Weighted clusters for the spin-1/2 Heisenberg model on the simplex-decorated quartz net, J = (0.2, 1, 1, 0.3)

Spins 1/2 sit on the infinite quartz net with every site replaced by a fully connected group of sites, one for each of its bonds. Its 3D cell has twelve sites (A1 to A12), and A12(−1,−1,0) is A12 shifted by (−1,−1,0) cells. Each cell's 24 bonds form four symmetry classes:
class 1, J₁ = 0.2: A1–A3, A2–A9, A4–A7, A5–A11, A6–A10, A8–A12 (making dimers)
class 2, J₂ = 1: A1–A12, A2–A4, A3–A8, A5–A6, A7–A9, A10–A11 (making dimers)
class 3, J₃ = 1: A1–A8, A2–A7, A3–A12, A4–A9, A5–A10, A6–A11 (making dimers)
class 4, J₄ = 0.3: A1–A2, A3–A5, A4–A12(−1,−1,0), A6–A8(0,−1,0), A7–A10(−1,0,−1), A9–A11(0,0,−1) (making dimers)
H = Σ J Sᵢ·Sⱼ counts each bond once, with ħ = 1. Bound the ground-state energy per site, e.

Bounds are rounded outwards (lower ones down, upper ones up), and a tiny safety margin can shift even round values. Gaps and percentages come from the printed numbers.

Let c₁, c₂, c₃, c₄ be the means of ⟨S·S⟩ over each class. Then e = 0.1 c₁ + 0.5 c₂ + 0.5 c₃ + 0.15 c₄. Adding angular momenta shows c₂ + c₃ ≥ −1 on a two-arm star (A1, A8, A12), c₂ + c₃ + c₄ ≥ −5/4 on a three-arm star (A1, A2, A8, A12) and c₁ + c₂ + c₃ ≥ −3/4 on a triangle (A1, A8, A12). Multiplying by 0.25, 0.15 and 0.1 and summing gives e ≥ −0.5125.

Any state bounds e from above. These repeat a unit along the given cell vectors, perhaps with commuting or disjoint gates on top, so that interval arithmetic can evaluate them on the infinite lattice.
optimized unit | repeated by | e ≤
24 unentangled spins | (1,0,0) (0,1,0) (0,0,2) | −0.2625 + 10⁻⁶
24 spins with 48 commuting gates exp(−iθSᶻSᶻ), one a bond, in local axes | (1,0,0) (0,1,0) (0,0,2) | −0.4032
one 16-site and one 8-site cluster | (1,2,0) (1,0,0) (0,0,1) | −0.4762
one 12-site cluster joined by three 4-site gates | (1,0,0) (0,1,0) (0,0,1) | −0.4775

For Anderson's cluster bound, spread one cell's total couplings, 1.2 for c₁, 6 for c₂, 6 for c₃ and 1.8 for c₄, over the matching terms in a cluster, to make an operator W. Averaged over its symmetry copies, ⟨W⟩ = 12e in the ground state, so e ≥ λ/12 for its lowest eigenvalue λ. The weights can be tuned, and other terms added with weights that cancel over equivalent places, since neither changes that average. These are six of 48 clusters tried with tuned weights, each the best trade-off of bound and simplicity in its size range, except IV, picked as a weaker contrast:
I, a class-1 bond with its four neighbours: A1, A3, A8, A12, A2, A5
II, a class-1 bond with its four neighbours and two further sites: A1, A3, A8, A12, A2, A5, A9, A11
III, a class-4 bond with its six neighbours and two further sites: A1, A2, A3, A9, A4, A12, A7, A8, A5, A11(0,0,−1)
IV, a class-3 bond with two of its four neighbours and six further sites: A1, A8, A2, A6(0,1,0), A9, A10(0,1,0), A4, A5(0,1,0), A7, A11(0,1,0)
V, A1 with its four neighbours and eight further sites: A1, A3, A12, A8, A2, A9, A4, A7, A5, A4(1,1,0), A6(0,1,0), A6, A10
VI, a tetrahedron with its four neighbours and eight further sites: A1, A3, A8, A12, A2, A5, A6(0,1,0), A4(1,1,0), A9, A11, A10(0,1,0), A7(1,1,0), A4, A6, A5(0,1,0), A2(1,1,0)

The table has certified lower bounds on e, with the number of free weights in brackets. The gap is from a row's best bound to the best trial state's energy, relative to that energy's magnitude, 0.4775.
cluster | sites | bonds by class | equal weights | tuned weights | added pair terms | added four-site terms | gap | seconds
I | 6 | 2+2+2+2 | −0.4847 | −0.4839 (1) | none free | none free | 1.3% | <0.1
II | 8 | 4+2+2+2 | −0.5324 | −0.4834 (2) | −0.4827 (3) | none free | 1.1% | 0.1
III | 10 | 4+4+4+3 | −0.4846 | −0.4820 (4) | −0.4820 (7) | −0.4819 (25) | 0.92% | 0.2
IV | 10 | 4+4+5+2 | −0.5157 | −0.4876 (4) | −0.4859 (5) | none free | 1.8% | 0.1
V | 13 | 5+5+5+4 | −0.4846 | −0.4799 (15) | −0.4793 (48) | not run | 0.38% | 11
VI | 16 | 6+6+6+4 | −0.4923 | −0.4815 (3) | −0.4809 (6) | not run | 0.71% | 21
On V, tuned weights close 66% of the gap from −0.4846 and added pair terms 8.5%. The 8 sites of II beat the 10 of IV by 0.0032.

Number the sites of I from 1 to 6. Each row's terms share its weight evenly.
for | terms | equal weight | mean in a ground state of that W | tuned weight
c₁ | 1–2 | 0.6 | 0.246 | −3.88
c₁ | 3–4 | 0.6 | 0.250 | 5.08
c₂ | 1–4, 2–3 | 6 | −0.489 | 6
c₃ | 1–3, 2–4 | 6 | −0.489 | 6
c₄ | 1–5, 2–6 | 1.8 | −0.135 | 1.8
For total Sᶻ = 0, 1, 2, 3, W's lowest levels are −5.8061, −5.8061, −4.3300, 3.7500. With these rounded weights, interval Cholesky factorization proves W ≥ −5.8061, so e ≥ −0.4839.

The best lower bound is the table's entry for V with added pair terms, whose certificate isn't printed. So −0.4793 ≤ e ≤ −0.4775. Diagonalizing 12 sites with periods (1,0,0) (0,1,0) (0,0,1) gives an uncertified −0.4806, which the lower bound rules out for the infinite lattice.

Retuning cluster V, without added terms, at other values of J₄ gives these bounds, beside its uncertified means:
J₄ | e ≥ | c₁ | c₂ | c₃ | c₄
−0.3 | −0.4791 | 0.25 | −0.50 | −0.50 | 0.05
−0.1 | −0.4755 | 0.25 | −0.50 | −0.50 | 0.02
0.1 | −0.4755 | 0.25 | −0.50 | −0.50 | −0.02
0.5 | −0.4903 | 0.25 | −0.48 | −0.48 | −0.14
0.7 | −0.5085 | 0.24 | −0.45 | −0.45 | −0.23
1.1 | −0.5715 | 0.20 | −0.37 | −0.37 | −0.40
Used as a trial state at another J₄, the original ground state has energy e + (0.5 c₄)(J₄ − 0.3), which can't be below that row's bound. Since e ≤ −0.4775, J₄ = 0.5 gives c₄ ≥ (−0.4903 + 0.4775)/0.1 ≥ −0.128 and J₄ = 0.1 gives c₄ ≤ (−0.4755 + 0.4775)/(−0.1) ≤ −0.020.